Casimir bounds for a Heisenberg magnet on a tree of ten sites

Site i has spin sᵢ and spin vector Sᵢ (ħ = 1). Enclose the lowest eigenvalue E₀ of
  (a) H = 2S₁·S₂ + 3S₂·S₃ + 2S₃·S₄ + S₄·S₅ + 2S₅·S₆ + 2S₆·S₇ + 3S₆·S₈ + 2S₈·S₉ + 2S₉·S₁₀, with spin 1 on sites 1, 2, 5 and 7; 2 on sites 3, 4, 6 and 8; 3/2 on sites 9 and 10
  (b) H = 2S₁·S₂ + 2S₂·S₃ + 2S₃·S₄ + S₄·S₅ + S₅·S₆ + S₆·S₇ + S₆·S₈ + 2S₈·S₉ + S₉·S₁₀, with all spins 1/2
  (c) H = S₁·S₂ + 4S₂·S₃ + S₃·S₄ + 4S₄·S₅ + 4S₅·S₆ + S₆·S₇ + S₆·S₈ + S₈·S₉ + S₉·S₁₀, with spin 1/2 on sites 1, 4, 6 and 10; 3/2 on sites 2, 3, 5, 7, 8 and 9

Bounds are rounded outwards (lower ones down, upper ones up). Percentages come from the rounded numbers as printed.

(a) Giving each term its own lowest eigenvalue, E₀ ≥ −149/2. Larger blocks can do better, and the addition of angular momenta solves some of them.

If the spins of two groups of sites add up to p ≥ q, the scalar product of their spin vectors is at least −q(p + 1). Allowing stars (a site with some of its neighbours), write H as the sum of the left sides in
  S₉·S₁₀ ≥ −(3/2)·(5/2) = −15/4
  2S₂·(S₁ + S₃) ≥ −2·1·4 = −8
  S₃·(S₂ + S₄) ≥ −2·4 = −8
  S₄·(S₃ + S₅) ≥ −8
  2S₆·(S₅ + S₇ + S₈) ≥ −2·2·5 = −20
  S₈·(S₆ + S₉) ≥ −2·(9/2) = −9
  S₉·(S₈ + S₁₀) ≥ −(3/2)·(9/2) = −27/4
The shared terms add up: 1 + 1 = 2 for S₉·S₁₀, S₃·S₄, S₈·S₉; 2 + 1 = 3 for S₂·S₃, S₆·S₈. So E₀ ≥ −127/2 = −63.5.

For an upper bound, take the state with
  S₂ + S₄ (spin 3) and S₁ + S₃ (spin 3) coupled to spin 0, with scalar product −12
  S₆ + S₉ (spin 7/2) and S₅ + S₇ + S₈ + S₁₀ (spin 11/2) coupled to spin 2 up, with scalar product −91/4 and ⟨S₅ᶻ⟩ = ⟨S₇ᶻ⟩ = 26/33, ⟨S₆ᶻ⟩ = −4/3, ⟨S₈ᶻ⟩ = 52/33, ⟨S₉ᶻ⟩ = −1, ⟨S₁₀ᶻ⟩ = 13/11
In a group of sites at its largest spin p, Sᵢ acts as sᵢ/p times the group's spin, and an inner bond gives sᵢsⱼ. The moments follow from a rule: if spins p and q are coupled to total spin S with Sᶻ = S, the first has the mean z component [S(S+1) + p(p+1) − q(q+1)]/(2S + 2). A bond between separate factors of the state gives ⟨Sᵢᶻ⟩⟨Sⱼᶻ⟩. This gives ⟨H⟩ = 2·(−4/3) + 3·(−8/3) + 2·(−16/3) + 2·(−26/11) + 2·(−26/11) + 3·(−52/11) + 2·(−39/11) + 2·(−117/44) = −3787/66 ≤ −57.3787.

Hence −63.5 ≤ E₀ ≤ −57.3787, a gap of 11% of the trial energy's depth below the spectrum's mean (at 0).

(b) Term by term, E₀ ≥ −39/4.

Allowing stars, write H as the sum of the left sides in
  S₃·S₄ ≥ −(1/2)·(3/2) = −3/4
  S₈·S₉ ≥ −3/4
  2S₂·(S₁ + S₃) ≥ −2·(1/2)·2 = −2
  S₄·(S₃ + S₅) ≥ −(1/2)·2 = −1
  S₆·(S₅ + S₇ + S₈) ≥ −(1/2)·(5/2) = −5/4
  S₉·(S₈ + S₁₀) ≥ −1
Here 1 + 1 = 2 for S₃·S₄, S₈·S₉. So E₀ ≥ −27/4 = −6.75.

For an upper bound, take −2a + 2b + c + d, where a = (1,2)(3,4)(5,6)(7,10)(8,9), b = (1,2)(3,4)(5,10)(6,7)(8,9), c = (1,10)(2,3)(4,5)(6,7)(8,9), d = (1,4)(2,3)(5,6)(7,10)(8,9) are products of singlets (↑↓ − ↓↑)/√2. Between two of them, Sᵢ·Sⱼ is −3/4 or 3/4 times the overlap if their bonds link i to j in an odd or even number of steps, and otherwise 0. So
  ⟨a|H|a⟩ = (3/4)(−2 − 2 − 1 − 2) = −21/4
  ⟨a|b⟩ = −1/2, ⟨a|H|b⟩ = (−3/8)(−2 − 2 − 1 − 1 − 2) = 3
  ⟨a|c⟩ = −1/8, ⟨a|H|c⟩ = (−3/32)(−2 − 2 − 2 − 1 − 1 − 1 − 2) = 33/32
  ⟨a|d⟩ = −1/2, ⟨a|H|d⟩ = (−3/8)(−2 − 2 − 2 − 1 − 2) = 27/8
  ⟨b|H|b⟩ = (3/4)(−2 − 2 − 1 − 2) = −21/4
  ⟨b|c⟩ = 1/4, ⟨b|H|c⟩ = (3/16)(−2 − 2 − 2 − 1 − 1 − 2) = −15/8
  ⟨b|d⟩ = 1/4, ⟨b|H|d⟩ = (3/16)(−2 − 2 − 2 − 1 − 1 − 2) = −15/8
  ⟨c|H|c⟩ = (3/4)(−2 − 1 − 1 − 2) = −9/2
  ⟨c|d⟩ = 1/4, ⟨c|H|d⟩ = (3/16)(−2 − 1 − 1 − 1 − 2) = −21/16
  ⟨d|H|d⟩ = (3/4)(−2 − 1 − 2) = −15/4
and ⟨H⟩ = [4·(−21/4) − 8·3 − 4·(33/32) − 4·(27/8) + 4·(−21/4) + 4·(−15/8) + 4·(−15/8) − 9/2 + 2·(−21/16) − 15/4]/[4 − 8·(−1/2) − 4·(−1/8) − 4·(−1/2) + 4 + 4·(1/4) + 4·(1/4) + 1 + 2·(1/4) + 1] = −219/38 ≤ −5.7631.

Hence −6.75 ≤ E₀ ≤ −5.7631, a gap of 17% of the trial energy's depth below the spectrum's mean (at 0). Numerically (uncertified) E₀ ≈ −6.0707, so the lower bound has 69% of the slack.

(c) Term by term, E₀ ≥ −35.

Allowing stars, write H as the sum of the left sides in
  3S₂·S₃ ≥ −3·(3/2)·(5/2) = −45/4
  S₂·(S₁ + S₃) ≥ −(3/2)·3 = −9/2
  S₄·(S₃ + S₅) ≥ −(1/2)·4 = −2
  3S₅·(S₄ + S₆) ≥ −3·1·(5/2) = −15/2
  S₆·(S₅ + S₇ + S₈) ≥ −(1/2)·(11/2) = −11/4
  S₉·(S₈ + S₁₀) ≥ −9/2
Here 3 + 1 = 4 for S₂·S₃, S₅·S₆; 1 + 3 = 4 for S₄·S₅. So E₀ ≥ −65/2 = −32.5.

For an upper bound, take the state with
  S₅ and S₄ + S₆ (spin 1) coupled to spin 1/2 up, with scalar product −5/2 and ⟨S₄ᶻ⟩ = ⟨S₆ᶻ⟩ = −1/6, ⟨S₅ᶻ⟩ = 5/6
  S₈ + S₁₀ (spin 2) and S₉ coupled to spin 1/2 up, with scalar product −9/2 and ⟨S₈ᶻ⟩ = 3/4, ⟨S₉ᶻ⟩ = −1/2, ⟨S₁₀ᶻ⟩ = 1/4
  the singlet S₂·S₃ = −15/4
  S₁ᶻ = 1/2, S₇ᶻ = 3/2
This gives ⟨H⟩ = 4·(−15/4) + 4·(−5/4) + 4·(−5/4) + (−1/6)·(3/2) + (−1/6)·(3/4) − 27/8 − 9/8 = −239/8 = −29.875.

Hence −32.5 ≤ E₀ ≤ −29.875, a gap of 8.8% of the trial energy's depth below the spectrum's mean (at 0).